Onsager's bound for 28 ions in a round harmonic trap

28 classical point ions move in three dimensions: 8 of kind A (charge q = 1, stiffness s = 1) and 20 of kind B (charge q = 1, stiffness s = 8). A pair at distance r has the energy qq′/r, and the trap gives each particle qsρ²/2, where ρ is its distance from the centre. Enclose the lowest energy E₀.

Bounds are rounded outwards (lower ones down, upper ones up). Percentage gaps come from the printed bounds.

Onsager's idea is to smear each charge over a ball of radius a. By Newton's theorem that can only lower the repulsions, and it adds the self-energy 3q²/(5a). The result is a charged fluid, whose energy is convex in its density, so it can't lie below the fluid's equilibrium.

The fluid. A layer that encloses the charge y balances at ρ³ = y/s, and adds (3/2)(sy²)^(1/3) per unit charge, whose integral is 0.9(sy⁵)^(1/3). Stiffer kinds lie inside, with empty gaps between them.
kind | y | ρ | energy
B | 0 to 20 | 0 to 1.357 | 265.25
A | 20 to 28 | 2.714 to 3.037 | 99.74
The total is 364.99.

Smearing also raises a particle's trap energy by (3/10)qsa². The two costs are least at a³ = q/s, when the ball has the fluid's density, and then total 0.9q²/a. The table uses the unrounded a.
kind | a | cost each | cost in all
A | 1 | 0.9 | 7.20
B | 0.5 | 1.8 | 36.00
Subtracting 43.20 gives E₀ ≥ 321.79.

The best of 300 numerical descents gives 321.79 ≤ E₀ ≤ 325.60. Its particles lie at these ρ:
kind | fluid | crystal | 2a | median distance to the nearest particle of any kind
A | 2.71–3.04 | 8 at 2.82 | 2.00 | 1.92
B | 0.00–1.36 | 1 at 0.001, 19 at 0.99–1.02 | 1.00 | 0.78

Overlapping balls account for 3.9% of the gap (uncertified, from unrounded values): 56 BB pairs within 1.00, the closest at 0.77. The rest is the smeared crystal's energy above the fluid's. Relative to the correlation energy, 39.39, by which the crystal undercuts the 364.99 of the fluid, the gap is 9.7%. Other shapes, each at its best size, do no better:
smearing | lower bound | gap
hollow spheres | 319.63 | 15%
Gaussian clouds | 320.32 | 13%
balls of one radius, 0.55 | 319.19 | 16%

By the virial theorem the trap holds a third of E₀, so in any ground state its energy is between 107.26 and 108.54.